Using the spin of an open shell in a 2-RDM bound: H₆⁻ as a trigonal prism with edges of 1.15 Å

H₆⁻, as a trigonal prism (4, 5, 6 above 1, 2, 3) with edges of 1.15 Å. We keep all 7 electrons, in 6 delocalized ROHF/cc-pVDZ orbitals of the doublet, named by their main parts. Filled in the mean field: 1 = s(H1) + s(H2) + s(H3) + s(H4) + s(H5) + s(H6), 2 = s(H1) + s(H2) + s(H3) − s(H4) − s(H5) − s(H6), 3 = s(H1) − s(H2) − s(H3) + s(H4) − s(H5) − s(H6). Half filled: 4 = s(H2) − s(H3) + s(H5) − s(H6). Empty: 5 = s(H2) − s(H3) − s(H5) + s(H6), 6 = s(H1) − s(H2) − s(H3) − s(H4) + s(H5) + s(H6).

H = Σ h_pq E_pq + ½ Σ (pq|rs)(E_pq E_rs − δ_qr E_ps), where E_pq = a_p†a_q + b_p†b_q, and a and b annihilate up and down electrons. Our bounds are for this finite model, defined by these rounded integrals, with h_pq = h_qp, (pq|rs) = (qp|rs) = (rs|pq) and all others zero. All energies are in millihartree.
h11 = −2858, h22 = −2293, h33 = −2119, h44 = −2144, h55 = −1854, h66 = −1854, h13 = −13, h26 = −17
(11|11) = 487, (11|22) = 424, (11|33) = 396, (11|44) = 405, (11|55) = 448, (11|66) = 443, (22|22) = 401, (22|33) = 353, (22|44) = 362, (22|55) = 411, (22|66) = 404, (33|33) = 385, (33|44) = 327, (33|55) = 347, (33|66) = 418, (44|44) = 396, (44|55) = 422, (44|66) = 349, (55|55) = 490, (55|66) = 384, (66|66) = 499
(12|12) = 102, (13|13) = 75, (14|14) = 80, (15|15) = 53, (16|16) = 51, (23|23) = 31, (24|24) = 34, (25|25) = 82, (26|26) = 74, (34|34) = 29, (35|35) = 18, (36|36) = 96, (45|45) = 98, (46|46) = 18, (56|56) = 46
(11|13) = −2, (11|26) = −3, (22|13) = −3, (22|26) = −4, (33|13) = 38, (33|26) = 36, (44|13) = −38, (44|26) = −37, (55|13) = −52, (55|26) = −57, (66|13) = 59, (66|26) = 63
(12|16) = −1, (12|23) = −3, (12|36) = 81, (12|45) = 84, (13|26) = 69, (14|25) = 75, (14|34) = −38, (14|56) = −52, (15|24) = 41, (15|35) = −27, (15|46) = −28, (16|23) = 38, (16|36) = 31, (16|45) = −27, (23|36) = 21, (23|45) = −21, (24|35) = −21, (24|46) = −21, (25|34) = −36, (25|56) = −57, (34|56) = 32, (35|46) = 18, (36|45) = 56

How cheaply can we narrow the window on the energy E of the lowest doublet, and how much comes from its spin alone? The variational 2-RDM (two-electron reduced density matrix) lower bound, or bootstrap, is a semidefinite program. Its unknowns are the one- and two-body moments (expectation values), and it minimizes ⟨H⟩ under conditions that the true state meets. The moments that it finds, the minimizer, need not be those of any state. They can be taken real, and averaged over spin rotations and the changes of orbitals' signs that leave H unchanged. For an open shell, averaging over rotations makes the program smaller but the bound weaker. We start with the sum rules ⟨N⟩ = 7, ⟨E_pq N⟩ = 7⟨E_pq⟩ and ⟨S²⟩ = ¾, and with ⟨O†O⟩ ≥ 0 for every O that removes two electrons (the P condition), adds two (Q) or moves one (G). Our plan from the start is to take the state with Sz = S in place of the average over rotations. In the first step we compare that with some cheap conditions, and then we set a target for the gap. At each later step we try further conditions, going on to larger ones, up to a limit, if none gains much. We shortlist them by their results, and from that list keep the cheapest that meets the target, or else the cheapest that gains at least two thirds as much as the best.

For orbital 1, say, α1 = a1†a1, β1 = b1†b1, α1′ = 1 − α1, n1 = E11, m1 = 2 − n1, q1 = n1 − 1, S1 is its spin, and z1, s1 and d1 project on zero, single and double occupation. A configuration lists the number of electrons in each orbital. The upper bound comes from a trial state, here the lowest doublet eigenvector, at −9132.39. Its main configurations, with their weights rounded down, are 222100 95.9%, 112210 0.79%, 220102 0.71%, 211210 0.62%, 221011 0.39%, 202120 0.38%. Numbers are computed in floating point unless they are called proved. Proved bounds are rounded outwards. Unproved energies and gains can be off by 1 in their last digit, as we round them so that they add up. Working uses the printed numbers, an expectation value given without working uses the unrounded moments, and a 0 may be a small number rounded.

Step 1. P, Q and G give −9163.15, which leaves a gap of 30.76. We show a few of the moments, rounded, in units of 10⁻³. We mostly pick ones that differ a lot from the trial state's, or that a test below depends on.
moment | meaning | trial state | minimizer
d5 | orbital 5 doubly occupied | 6 | 25
m3 | holes in orbital 3 | 28 | 418
q4 | excess electrons in orbital 4 | 10 | 385
m2n5 | holes in orbital 2 times electrons in orbital 5 | 31 | 79
m3n6 | holes in orbital 3 times electrons in orbital 6 | 36 | 97
S3·S5 | spin correlation of orbital 3 and orbital 5 | 2 | 6
E54² | a pair from orbital 4 to orbital 5 | 0 | −137
Against the trial state, the minimizer changes the terms of H that move no electrons by +32.2. Among the others, it saves most on moving a pair from orbital 4 to orbital 5 (−13.4), then two electrons from orbitals 3 and 4 to orbitals 5 and 6 (−10.1), then an electron from orbital 2 to orbital 6 (−9.5).

To find the numbered tests, we scan thousands of simple inequalities and equations at the minimizer, and pick a few that it breaks, favouring short ones with a large estimated gain. For contrast, we sometimes add one that it meets.

(1) X = q4 + n5 − m2, the electrons in orbitals 2, 4 and 5 less 3, takes integer values, so X² ≥ X.
⟨X⟩ = ⟨q4 + n5 − m2⟩ = 385 + 53 − 54 = 384
⟨X²⟩ = ⟨1 + m2 + n5 + 2 z2 − s4 + 2 d5 − 2 m2q4 − 2 m2n5 + 2 q4n5⟩ = 1000 + 54 + 53 + 2(20) − 605 + 2(25) − 2(13) − 2(79) + 2(−28) = 352
⟨½X(X − 1)⟩ = ½(352) − ½(384) = −16, which is impossible. The trial state gives 13.6. Mixing in 16/29.6 ≈ 54% of the trial state would repair it, so alone it can close at most that much of the gap.

(2) The spin of orbital 3 can couple to orbital 5 only while that holds one electron, and S3·S5 is −¾ in a singlet and ¼ in a triplet. So S3·S5 ≤ ¼ s5.
⟨¼ s5 − S3·S5⟩ = ¼(3) − 6 = −5.25, which is impossible. The trial state gives 2.6. So alone it can close at most 5.25/7.85 ≈ 67% of the gap.

(3) X = α3′ + β3′ − α6 takes integer values, so X(X − 1) ≥ 0.
⟨½X(X − 1)⟩ = ⟨α6 + α3′β3′ − α3′α6 − β3′α6⟩ = 28 + 8 − 24 − 24 = −12, which is impossible. The trial state gives 5.6. So alone it can close at most 12/17.6 ≈ 68% of the gap.

Erdahl's T2 condition is ⟨O†O + OO†⟩ ≥ 0 for any sum O of products of a creator followed by two annihilators. The three-body terms cancel. Three sets in braces give the orbitals for each of O's three factors. Doublet or quartet limits O to that spin. We can ask that a few orbitals have a positive reduced density matrix, with only the electron numbers and spins that the other orbitals can complete. Its higher moments are new unknowns, shared with any other condition on those orbitals.
A condition's cost is its number of Lagrange multipliers: one for an equation or inequality, and r(r + 1)/2 for each spin block with r rows, which makes 2034 for P, Q and G. Its least eigenvalue is that of its matrix at the current minimizer, in the moments' units, with a row for each distinct product of operators. Its gain is the rise in the bound when we add it and solve again. A density matrix has a row for each allowed state. Higher moments are chosen to make the least eigenvalue as large as possible, even where kept conditions share them.
Instead of averaging over rotations, we can take the member |ψ⟩ of the multiplet with Sz = S. Its up and down moments are then separate unknowns, the sum rules say that N↑ − 4, N↓ − 3 and S₊ = Σ a_p†b_p annihilate it, and each block has one change in Sz instead of one spin.
To search for good orbitals for a type of condition, we estimate the gains of many choices, solve with up to three of the most promising, and list the best. Other candidates may just take the orbitals of a numbered test. In all we solve with 11 conditions, and list 8.
condition | cost | least eigenvalue | gain
(2) alone | 1 | – | 0.33
(1) alone | 1 | – | 0.41
(3) alone | 1 | – | 0.89
(3) for every choice of orbitals | 30 | – | 1.22
density matrix of {3,5,6} | 104 | −1.1 | 2.75
density matrix of {2,4,5} | 104 | −0.75 | 2.06
quartet T2 on {3,5,6}†{1,4,5,6}{3,4,5,6} | 465 | −11 | 5.52
P, Q and G for Sz = S | 5772 | – | 16.54
Taking Sz = S gains most in this table, but we put a low cap on the others' cost. Adding all of T1 instead, as defined below, would gain 17.75 at a cost of 2695. As planned, we take Sz = S from now on, and the gap falls to 14.22. We set a target of 2.

Step 2. The unit is now 10⁻⁴.
moment | meaning | trial state | minimizer
q4 | excess electrons in orbital 4 | 96 | 3202
m2n5 | holes in orbital 2 times electrons in orbital 5 | 308 | 637
α3 − β3 | spin density of orbital 3 | 49 | 3149
α4 − β4 | spin density of orbital 4 | 9762 | 6457
E54² | a pair from orbital 4 to orbital 5 | 0 | −799

(4) In a doublet, the spins of orbitals 5 and 6 are correlated equally along every axis, since S5·S6 − 3 S5z S6z has spin 2, which can't couple ½ to ½.
⟨S5·S6 − 3 S5z S6z⟩ = ⟨−½ α5α6 + ½ β5α6 + ½ α5β6 − a5†b6†b5a6 − ½ β5β6⟩ = −½(202) + ½(100) + ½(126) − 2 − ½(114) = −47, which is impossible.

(5) This tests the amplitude for moving an electron from orbital 1 to orbital 3 with the T2 operators u = b1†a2a5 and v = b3†a2a5, writing (u,v) for ⟨u†v + vu†⟩.
(u,u) = ⟨β1′α2α5 + β1α2′α5′⟩ = ⟨α2′ − β1′α2′ + β1′α5 − α2′α5⟩ = 199 − 122 + 115 − 197 = −5, which is already impossible
(v,v) = ⟨α2β3′α5 + α2′β3α5′⟩ = ⟨α2′ − α2′β3′ − α2′α5 + β3′α5⟩ = 199 − 108 − 197 + 84 = −22, which is already impossible
(u,v) = ⟨b3†b1α2′ − b3†b1α5⟩ = 1 − 67 = −66
For O = u + v, (O,O) = −5 + (−22) + 2(−66) = −159, which is impossible. The trial state gives 82. So alone it can close at most 159/241 ≈ 66% of the gap.

T1 is like T2, but for products of three annihilators. T2′ extends T2 by letting each of its two squares add its own single annihilators, on any of the same orbitals, to O. Braces limit O to some orbitals. Spin-resolved P, Q and G count only the part of O|ψ⟩ whose spin equals its Sz = M ≥ 0. With O′ = [S₊, O] and O″ = [S₊, O′], its squared norm is ⟨O†O⟩ − ⟨O′†O′⟩/(2M + 2) + ⟨O″†O″⟩/(2(2M + 2)(2M + 3)). The quadrupole sum rules say that all two-body operators of spin 2 have zero expectation in a doublet.
We solve with 28 conditions, and list 12. From a long list like this one we also drop some at random, but never the best of all.
condition | cost | least eigenvalue | gain
(5) alone | 1 | – | 0.45
T1 on {6}{1,3}{2,6} | 78 | −115 | 1.78
quadrupole sum rules | 120 | – | 1.34
T2′ on {1,2} | 216 | −14 | 0.05
T1 on {1,2,3,6} | 620 | −122 | 2.28
spin-resolved Q | 786 | −14 | 0.30
spin-resolved P | 786 | −21 | 0.13
density matrices of {2,3,5}, {2,3,6}, {2,4,6} and {2,5,6} | 872 | – | 2.85
T2′ on {2,5,6} | 1896 | −36 | 0.85
T1 on {2,3,4,5,6} | 2660 | −119 | 4.27
spin-resolved G | 3294 | −25 | 0.78
T2 on {3,4,5,6}†{5,6}{2,3,4} | 5856 | −90 | 1.15
We keep the density matrices of {2,3,5}, {2,3,6}, {2,4,6} and {2,5,6}, and the gap falls to 11.37.

Step 3.
moment | meaning | trial state | minimizer
q4 | excess electrons in orbital 4 | 96 | 3615
n5n6 | electrons in orbital 5 times electrons in orbital 6 | 62 | 446
α3 − β3 | spin density of orbital 3 | 49 | 3543
α4 − β4 | spin density of orbital 4 | 9762 | 6071
E54² | a pair from orbital 4 to orbital 5 | 0 | −858

(6) This tests the amplitude for moving an electron from orbital 1 to orbital 3 with the T2 operators u = a5†b3a6, v = a5†b1a6 and w = b6†b3b5.
(u,u) = ⟨β3α5′α6 + β3′α5α6′⟩ = ⟨α6 + β3′α5 − β3′α6 − α5α6⟩ = 312 + 92 − 209 − 194 = 1
(v,v) = ⟨β1α5′α6 + β1′α5α6′⟩ = ⟨α6 + β1′α5 − β1′α6 − α5α6⟩ = 312 + 109 − 106 − 194 = 121
(w,w) = ⟨β3β5β6′ + β3′β5′β6⟩ = ⟨β5 − β3′β5 + β3′β6 − β5β6⟩ = 147 − 59 + 136 − 68 = 156
(u,v) = ⟨−b3†b1α5 + b3†b1α6⟩ = −62 + (−72) = −134
(u,w) = ⟨a6†b6†b5a5⟩ = 48
(v,w) = 0
For O = 3u + 2v − w, (O,O) = 9(1) + 4(121) + 156 + 12(−134) − 6(48) − 4(0) = −1247, which is impossible. The trial state gives 996.

We solve with 14 conditions, and list 11.
condition | cost | least eigenvalue | gain
(6) with any coefficients | 6 | −93 | 0.36
quadrupole sum rules | 120 | – | 1.58
density matrix of {1,2,6} | 218 | – | 0.32
T2 on {5,6}†{1,3}{5,6} | 672 | −96 | 0.47
spin-resolved P | 786 | −16 | 0.08
spin-resolved Q | 786 | −14 | 0.19
T1 on {2,4}{4,5}{1,2,3,5,6} | 1670 | −86 | 2.04
T1 on {2,3,4,5,6} | 2660 | −97 | 2.19
spin-resolved G | 3294 | −22 | 0.62
all of T1 | 8610 | −120 | 7.48
T2 on {1,5,6}†{3,5,6}{1,2,3,4,5,6} | 15138 | −127 | 2.09
We keep all of T1, and the gap falls to 3.89.

Step 4.
moment | meaning | trial state | minimizer
q4 | excess electrons in orbital 4 | 96 | 2326
s4 | orbital 4 singly occupied | 9803 | 7534
α3 − β3 | spin density of orbital 3 | 49 | 2296
α4 − β4 | spin density of orbital 4 | 9762 | 7462
E62 | an electron from orbital 2 to orbital 6 | −103 | 275
Against the trial state, the minimizer changes the terms of H that move no electrons by +10.4. Among the others, it saves most on moving an electron from orbital 2 to orbital 6 (−4.7), then a pair from orbital 4 to orbital 5 (−4.6), then two electrons from orbitals 1 and 2 to orbitals 3 and 6 (−4.4).

(7) O = 2 a1†b2† + b1†a2† leads to M = ½, and has O′ = 3 a1†a2† and O″ = 0.
⟨O†O⟩ = ⟨β1′α2′ + 4 α1′β2′ − 4 a1†b2†b1a2⟩ = 72 + 4(22) − 4(39) = 4
⟨O′†O′⟩ = ⟨9 α1′α2′⟩ = 9(15) = 135
So the part with that spin has a squared norm proportional to 3⟨O†O⟩ − ⟨O′†O′⟩ = 3(4) − 135 = −123, which is impossible. The trial state gives 12.8.

(8) An orbital that is empty or doubly occupied acts as a spin ½ (Anderson's pseudospin), which adding a pair flips. W = ¼[(n1 − 1)(n2 − 1) + (E12² + E21²)] is a product of the pseudospins of orbitals 1 and 2. It is ¼ or −¾ if neither is singly occupied, and otherwise 0. So W ≤ ¼(1 − s2).
⟨¼(1 − s2) − W⟩ = ⟨¼ α1′ + ¼ β1′ − ¼ α1′α2′ − ¼ β1′α2′ − ¼ α1′β2′ − ¼ β1′β2′ + ½ α2′β2′ − a2†b2†b1a1⟩ = ¼(60) + ¼(105) − ¼(15) − ¼(72) − ¼(22) − ¼(19) + ½(74) − 44 = 2.25, so it holds. The trial state gives 19.

We solve with 15 conditions, and list 12.
condition | cost | least eigenvalue | gain
(7) alone | 1 | – | 0.04
quadrupole sum rules | 120 | – | 0.51
density matrix of {1,2,3} | 218 | – | 0.07
spin-resolved P | 786 | 3.1 | 0.00
spin-resolved Q | 786 | −10 | 0.09
T1 on {2,3,4,5,6} | 2660 | 1.8 | 0.00
T1 on {1,2,3,4,5} | 2660 | 3.9 | 0.00
spin-resolved G | 3294 | −11 | 0.31
T2 on {1,2,3,6}†{1,2}{2,3,6} | 4580 | −14 | 0.07
T2 on {1,2,3,4,5,6}†{2,3,6}{1,2,3,4,6} | 35550 | −21 | 0.25
T2′ on {1,2,3,5,6} | 36960 | −31 | 0.87
all of T2 | 102132 | −29 | 3.69
The last addition has cut the gain of T1 on {2,3,4,5,6} from 2.19 to 0.00. We keep all of T2, and the gap falls to 0.20.

That meets the target. All three spin-resolved conditions and the quadrupole sum rules, in place of our additions, would leave 11.72. Leaving out each addition in turn would lose 0.00, 0.01 and 3.69. So all of T1, the costliest that the target can spare, could now be dropped, which would save 8610 and leave a gap of 0.21. For comparison, P, Q and G for Sz = S would leave 3.99 with all of T1 at a cost of 8610, or 0.21 with all of T2′ at a cost of 109632.

For the conditions that we kept, the Lagrange multipliers write H as a constant plus terms with nonnegative expectation values (a sum-of-squares certificate, too long to print). Rounding them and the trial state, checking in exact arithmetic and rounding the result outwards proves −9132.60 ≤ E ≤ −9132.39.
Evaluating the certificate in the trial state shows where the remaining gap is, rounded so as to add up: 0.03 in Q, 0.01 in G, 0.03 in all of T1 and 0.13 in all of T2. The other conditions have under 0.01 each.